Testing a 2-RDM bound against second-order perturbation theory: two empty orbitals and four lone pairs of molecular silicon dioxide with its O1–Si and Si–O3 bonds stretched to 1.75 Å

Molecular silicon dioxide (O₂Si, SMILES O=[Si]=O, with its heavy atoms numbered from the left), with its O1–Si and Si–O3 bonds stretched from 1.49 to 1.75 Å. It lies along z. We keep 8 electrons in 6 localized RHF/cc-pVDZ orbitals, and freeze the other 22. Filled in the mean field: 1 = s(O1), 2 = px(O1), 3 = py(O1), 4 = px(O3). Empty: 5 = px(Si), 6 = py(Si).

H = Σ h_pq E_pq + ½ Σ (pq|rs)(E_pq E_rs − δ_qr E_ps), where E_pq = a_p†a_q + b_p†b_q, and a and b annihilate up and down electrons. Our bounds are for this finite model, defined by these rounded integrals, with h_pq = h_qp, (pq|rs) = (qp|rs) = (rs|pq) and all others zero. All energies are in millihartree.
h11 = −4638, h22 = −3895, h33 = −3895, h44 = −2123, h55 = −2239, h66 = −2264, h24 = 49, h25 = 563, h36 = 561, h45 = −24
(11|11) = 830, (11|22) = 675, (11|33) = 675, (11|44) = 152, (11|55) = 292, (11|66) = 292, (22|22) = 663, (22|33) = 602, (22|44) = 166, (22|55) = 315, (22|66) = 300, (33|33) = 663, (33|44) = 165, (33|55) = 300, (33|66) = 315, (44|44) = 663, (44|55) = 315, (44|66) = 300, (55|55) = 356, (55|66) = 323, (66|66) = 356
(12|12) = 115, (13|13) = 115, (15|15) = 20, (16|16) = 20, (23|23) = 31, (24|24) = 1, (25|25) = 61, (26|26) = 5, (35|35) = 5, (36|36) = 61, (45|45) = 61, (46|46) = 5, (56|56) = 17
(11|24) = −14, (11|25) = −155, (11|36) = −155, (11|45) = 25, (22|24) = −11, (22|25) = −131, (22|36) = −114, (22|45) = 29, (33|24) = −10, (33|25) = −114, (33|36) = −131, (33|45) = 27, (44|24) = −11, (44|25) = 29, (44|36) = 27, (44|45) = −131, (55|24) = 3, (55|25) = 12, (55|36) = 6, (55|45) = 12, (66|24) = 1, (66|25) = 6, (66|36) = 12, (66|45) = 6
(12|14) = −5, (12|15) = −46, (13|16) = −46, (14|15) = 2, (23|26) = −9, (23|34) = −1, (23|35) = −9, (23|46) = 1, (23|56) = 8, (24|25) = 7, (24|36) = 5, (24|45) = 7, (25|36) = 50, (26|34) = 1, (26|35) = 5, (26|46) = 1, (26|56) = 3, (34|35) = 1, (34|46) = 1, (34|56) = 1, (35|46) = 1, (35|56) = 3, (36|45) = −1, (46|56) = 3

To see why a bound on the energy E of the lowest singlet is loose, we weaken the correlation. Let F = Σ ε_p n_p, where ε is the diagonal of the Fock matrix, and replace H by F + λ(H − F). Does the bound get the energy right to second order in λ, and which conditions make it do so? The variational 2-RDM (two-electron reduced density matrix) lower bound, or bootstrap, is a semidefinite program. Its unknowns are the one- and two-body moments (expectation values), and it minimizes ⟨H⟩ under conditions that the true state meets. The moments that it finds, the minimizer, need not be those of any state. They can be taken real, and averaged over spin rotations and the changes of orbitals' signs that leave H unchanged. We start with the sum rules ⟨N⟩ = 8, ⟨E_pq N⟩ = 8⟨E_pq⟩ and ⟨S²⟩ = 0, and with ⟨O†O⟩ ≥ 0 for every O that removes two electrons (the P condition), adds two (Q) or moves one (G). At each step we try further conditions, shortlist them by their results, and from that list keep the cheapest that gains at least three quarters as much as the best, as λ → 0 when we aim at weak coupling and otherwise at λ = 1. But if we aim at weak coupling and some get the second order right, we keep the cheapest of those.

For orbital 1, say, α1 = a1†a1, β1 = b1†b1, α1′ = 1 − α1, n1 = E11, m1 = 2 − n1, S1 is its spin, and z1, s1 and d1 project on zero, single and double occupation. A configuration lists the number of electrons in each orbital. The upper bound comes from a trial state, here the lowest singlet eigenvector, at −17091.638. Its main configurations, with their weights rounded down, are 222200 96.0%, 211211 1.3%, 220202 0.50%, 222020 0.47%, 202220 0.45%, 221201 0.44%. Numbers are computed in floating point unless they are called proved. Proved bounds are rounded outwards. Unproved energies and gains can be off by 1 in their last digit, as we round them so that they add up. Working uses the printed numbers, an expectation value given without working uses the unrounded moments, and a 0 may be a small number rounded.

The ε_p = h_pp + Σ_i [2(pp|ii) − (pi|pi)], summed over filled i, are −1034, −493, −494, −495, 58 and 59. The mean-field determinant has ⟨H⟩ = −17067.
Second-order perturbation theory lowers the energy by λ² times the sum over excitations of a squared matrix element divided by the rise in F. That is 4(50² − 50·5 + 5²)/1104 ≈ 8.24 for 23→56, 61²/1102 ≈ 3.38 for 22→55, 61²/1106 ≈ 3.36 for 33→66, 61²/1106 ≈ 3.36 for 44→55, 20²/2184 ≈ 0.18 for 11→55, 20²/2186 ≈ 0.18 for 11→66 and 0.11 for the rest, which add up to 18.81.

At λ = 1, ½ and ¼, the lowest singlet's energy less the determinant's, divided by λ², is −24.638, −20.034 and −19.106. The gaps that P, Q and G leave, divided by λ², are 1.190, 0.222 and 0.128. Their limit as λ → 0 comes from another semidefinite program, for the first- and second-order changes in the moments, and is 0.088. It isn't zero, so P, Q and G get even the second-order energy wrong.

Step 1. We aim at weak coupling, and look at λ = ¼, with the lowest eigenvector there as the trial state. We show a few of the moments, rounded, in units of 10⁻⁶. We mostly pick ones that differ a lot from the trial state's, or that a test below depends on.
moment | meaning | trial state | minimizer
z4 | px(O3) empty | 206 | 208
m2m4 | holes in px(O1) times holes in px(O3) | 0 | 43
m3m4 | holes in py(O1) times holes in px(O3) | 1 | 91
m4n6 | holes in px(O3) times electrons in py(Si) | 7 | 137
S4·S6 | spin correlation of px(O3) and py(Si) | 0 | 12
E42² | a pair from px(O1) to px(O3) | 400 | 416
E63² | a pair from py(O1) to py(Si) | −27777 | −28854
Against the trial state, the minimizer changes the terms of H that move no electrons by +0.009. Among the others, it saves most on moving a pair from py(O1) to py(Si) (−0.016), then a pair from px(O1) to px(Si) (−0.013).

To leading order, a double excitation's probability is the square of its amplitude, the moment that moves two electrons from given filled to given empty spin orbitals. So the sum of those squares, divided by half the number of excited electrons, should be at most 1 to that order. It is 0.978 in the trial state and 0.986 in the minimizer.

To find the numbered tests, we scan thousands of simple inequalities at the minimizer, and pick a few that it breaks, favouring short ones with a large estimated gain.

(1) An orbital that is empty or doubly occupied acts as a spin ½ (Anderson's pseudospin), which adding a pair flips. W = ¼[(n2 − 1)(n4 − 1) + (E24² + E42²)] is a product of the pseudospins of px(O1) and px(O3). It is ¼ or −¾ if neither is singly occupied, and otherwise 0. So W ≤ ¼(1 − s2).
⟨¼(1 − s2) − W⟩ = ⟨¼ m4 + ½ z2 − ¼ m2m4 − ½ E42²⟩ = ¼(429) + ½(213) − ¼(43) − ½(416) = −5, which is impossible. The trial state gives 5.

(2) The spin of py(Si) can couple to px(O3) only while that holds one electron, and S4·S6 is −¾ in a singlet and ¼ in a triplet. So S4·S6 ≤ ¼ s4.
⟨¼ s4 − S4·S6⟩ = ¼(13) − 12 = −8.75, which is impossible. The trial state gives 3.6.

Erdahl's T1 condition is ⟨O†O + OO†⟩ ≥ 0 for any sum O of products of three annihilators. The three-body terms cancel. T2 is like T1, but for products of a creator followed by two annihilators. T2′ extends T2 by letting each of its two squares add its own single annihilators, on any of the same orbitals, to O. Braces limit O to some orbitals. Three sets in braces give the orbitals for each of O's three factors. Doublet or quartet limits O to that spin. We can ask that a few orbitals have a positive reduced density matrix, with only the electron numbers and spins that the other orbitals can complete. Its higher moments are new unknowns, shared with any other condition on those orbitals.
A condition's cost is its number of Lagrange multipliers: one for an equation or inequality, and r(r + 1)/2 for each spin block with r rows, which makes 2034 for P, Q and G.
Several candidates are chosen in advance, with each factor on all the filled or all the empty orbitals. They include two blocks of T2′ that we already expect, together, to get the second order right. To search for good orbitals for another condition, we estimate the gains of many choices at the λ that we look at, solve with up to three of the most promising, and list the best at that λ. Other candidates may just take the orbitals of a numbered test. In all we solve with 18 conditions, and list 13.
condition | cost | gap/λ² at 1 | at ½ | at ¼ | as λ → 0
density matrix of {2,4} | 15 | 1.160 | 0.222 | 0.124 | 0.086
(2) for every choice of orbitals | 30 | 1.190 | 0.217 | 0.124 | 0.088
quartet T1 | 210 | 1.190 | 0.222 | 0.128 | 0.088
T1 on {2,4,5,6} | 220 | 0.970 | 0.202 | 0.112 | 0.076
T2 on {2,3,4}†{2,3}{5,6} | 378 | 1.190 | 0.158 | 0.055 | 0.010
T2′ on {4,5}†{2,3}{5,6} | 387 | 1.104 | 0.161 | 0.083 | 0.061
T2′ on {1,2,3,4}†{5,6}{5,6} | 416 | 1.141 | 0.203 | 0.118 | 0.000
T2′ on {2,3}†{5,6}{2,3,5} | 520 | 1.190 | 0.168 | 0.064 | 0.018
T1 on {1,2,3,4}{1,2,3,4}{5,6} | 606 | 1.170 | 0.213 | 0.125 | 0.088
T2 on {5,6}†{1,2,3,4}{1,2,3,4} | 606 | 1.190 | 0.222 | 0.128 | 0.088
T2 on {5,6}†{1,2,3,4}{5,6} | 664 | 1.159 | 0.181 | 0.089 | 0.052
T2′ on {5,6}†{1,2,3,4}{1,2,3,4} | 1068 | 1.190 | 0.222 | 0.119 | 0.000
T2′ on {1,2,3,4}†{5,6}{5,6} plus T2′ on {5,6}†{1,2,3,4}{1,2,3,4} | 1484 | 1.141 | 0.203 | 0.114 | 0.000
The cheapest that gets the second order right, to these digits, is T2′ on {1,2,3,4}†{5,6}{5,6}. We keep T2′ on {1,2,3,4}†{5,6}{5,6}.

Step 2. We aim at full strength, and look at λ = 1. The unit is now 10⁻⁴.
moment | meaning | trial state | minimizer
d6 | py(Si) doubly occupied | 60 | 128
m2n5 | holes in px(O1) times electrons in px(Si) | 382 | 466
m3m4 | holes in py(O1) times holes in px(O3) | 13 | 185
m4n6 | holes in px(O3) times electrons in py(Si) | 15 | 298
E54² | a pair from px(O3) to px(Si) | −1377 | −1623
Against the trial state, the minimizer changes the terms of H that move no electrons by +0.83. Among the others, it saves most on moving a pair from px(O3) to px(Si) (−1.50), then a pair from py(O1) to py(Si) (−0.86), then an electron from px(O3) to px(Si) (−0.68).
With K = n5 + n6 electrons excited, ⟨K(K − 1)⟩/⟨K⟩ would be 1 for double excitations alone. It is 0.95 in the trial state and 1.55 in the minimizer, whose excitations come in larger bunches.

(3) This tests the amplitude for moving a pair from px(O3) to px(Si) with the T1 operators u = a2a5b5 and v = a2a4b4, writing (u,v) for ⟨u†v + vu†⟩.
(u,u) = ⟨α2α5β5 + α2′α5′β5′⟩ = ⟨½ m2 + d5 − ½ m2n5⟩ = ½(303) + 133 − ½(466) = 51.5
(v,v) = ⟨α2α4β4 + α2′α4′β4′⟩ = ⟨1 − ½ m2 − m4 + z4 + ½ m2m4⟩ = 10000 − ½(303) − 180 + 69 + ½(112) = 9793.5
(u,v) = ⟨a5†b5†b4a4⟩ = ⟨½ E54²⟩ = ½(−1623) = −811.5
For O = 12u + v, (O,O) = 144(51.5) + 9793.5 + 24(−811.5) = −2266.5, which is impossible. The trial state gives 620.

(4) W = 5 S3·S6 − 3 S5·S6 vanishes unless py(Si) has an unpaired electron. If only orbital 3 has one too, W ≥ −15/4, and if only 5 has, W ≥ −¾. If both have, W is ½ in the quartet and −4 or 3 in the doublets. So W ≥ −4 s6.
⟨4 s6 + 5 S3·S6 − 3 S5·S6⟩ = 4(151) + 5(−119) − 3(29) = −78, which is impossible. The trial state gives 78.

We solve with 9 conditions, and list 8.
condition | cost | gap/λ² at 1 | at ½ | at ¼ | as λ → 0
density matrix of {2,4,5} | 91 | 0.861 | 0.174 | 0.095 | 0.000
(4) for every choice of orbitals | 120 | 1.136 | 0.189 | 0.109 | 0.000
T1 on {1,2,3,4}{5,6}{5,6} | 146 | 1.140 | 0.190 | 0.108 | 0.000
quartet T1 | 210 | 1.141 | 0.203 | 0.118 | 0.000
density matrix of {2,4,5,6} | 507 | 0.180 | 0.038 | 0.024 | 0.000
T1 on {1,2,3,4}{1,2,3,4}{5,6} | 606 | 1.139 | 0.203 | 0.118 | 0.000
doublet T1 on {2,3,4,5,6} | 820 | 0.332 | 0.098 | 0.051 | 0.000
T2′ on {5,6}†{1,2,3,4}{1,2,3,4} | 1068 | 1.141 | 0.203 | 0.114 | 0.000
We keep the density matrix of {2,4,5,6}.

Step 3. We aim at full strength, and look at λ = 1. The unit is now 10⁻⁶.
moment | meaning | trial state | minimizer
z2 | px(O1) empty | 5231 | 5486
m3m4 | holes in py(O1) times holes in px(O3) | 1318 | 2253
m4n6 | holes in px(O3) times electrons in py(Si) | 1454 | 2452
E63² | a pair from py(O1) to py(Si) | −137299 | −142955
E63E25 | electrons from py(O1) to py(Si) and from px(Si) to px(O1) | 40612 | 41481
Against the trial state, the minimizer changes the terms of H that move no electrons by +0.445. Among the others, it saves most on moving a pair from py(O1) to py(Si) (−0.345), then a pair from px(O1) to px(Si) (−0.276), then an electron from px(O3) to px(Si) (−0.145).

(5) This tests the amplitude for moving two electrons from py(O1) and px(Si) to px(O1) and py(Si) with the T2 operators u = b2†a2a6, v = b2†a3a5 and w = b2†a3a4.
(u,u) = ⟨α2β2′α6 + α2′β2α6′⟩ = ⟨½ m2 − z2 + ⅔ S2·S6⟩ = 8995
(v,v) = ⟨β2′α3α5 + β2α3′α5′⟩ = ⟨½ m3 − ¼ m2m3 + ¼ m2n5 − ¼ m3n5 + ⅓ S2·S3 + ⅓ S2·S5 + ⅓ S3·S5⟩ = 12797
(w,w) = ⟨β2′α3α4 + β2α3′α4′⟩ = ⟨½ m2 − ¼ m2m3 − ¼ m2m4 + ¼ m3m4 + ⅓ S2·S3 + ⅓ S2·S4 + ⅓ S3·S4⟩ = 10040
(u,v) = ⟨a2†a6†a5a3⟩ = ⟨⅙ E23E65 − ⅙ E63E25⟩ = −10754
(u,w) = ⟨a2†a6†a4a3⟩ = ⟨⅙ E23E64 − ⅙ E63E24⟩ = 1575
(v,w) = ⟨a5†a4β2′ − a5†a4α3′⟩ = ⟨⅓ E54m2 − ⅙ E54m3 − ⅙ E52E24 − ⅙ E53E34⟩ = −820
For O = 12u + 10v − w, (O,O) = 144(8995) + 100(12797) + 10040 + 240(−10754) − 24(1575) − 20(−820) = −17340, which is impossible. The trial state gives 7277.

We solve with 12 conditions, and list 7.
condition | cost | gap/λ² at 1 | at ½ | at ¼ | as λ → 0
(5) with any coefficients | 6 | 0.170 | 0.038 | 0.015 | 0.000
T1 on {1,2,3,4}{5,6}{5,6} | 146 | 0.180 | 0.038 | 0.022 | 0.000
density matrix of {2,3,5,6} | 507 | 0.052 | 0.013 | 0.004 | 0.000
T1 on {1,2,3,4}{1,2,3,4}{5,6} | 606 | 0.180 | 0.038 | 0.024 | 0.000
T1 on {2,3,4,5,6} | 875 | 0.149 | 0.038 | 0.013 | 0.000
T2′ on {5,6}†{1,2,3,4}{1,2,3,4} | 1068 | 0.180 | 0.038 | 0.024 | 0.000
quartet T2 on {2,3,4,5,6} | 1275 | 0.099 | 0.026 | 0.008 | 0.000
We keep the density matrix of {2,3,5,6}.

At λ = 1 the gap is now 0.052, and the error in the second-order energy has gone from 0.088 to 0.000. Leaving out each addition in turn would lose 0.000, 0.251 and 0.128 at λ = 1. For comparison, P, Q and G would leave 0.305 with all of T1 at a cost of 2695, or 0.009 with all of T2′ at a cost of 30201.

For the conditions that we kept, the Lagrange multipliers write H as a constant plus terms with nonnegative expectation values (a sum-of-squares certificate, too long to print). Rounding them and the trial state, checking in exact arithmetic and rounding the result outwards proves −17091.690 ≤ E ≤ −17091.638.
Evaluating the certificate in the trial state shows where the remaining gap is, rounded so as to add up: 0.006 in P, 0.010 in Q, 0.010 in G, 0.011 in the density matrix of {2,4,5,6} and 0.015 in the density matrix of {2,3,5,6}. The other condition has under 0.001.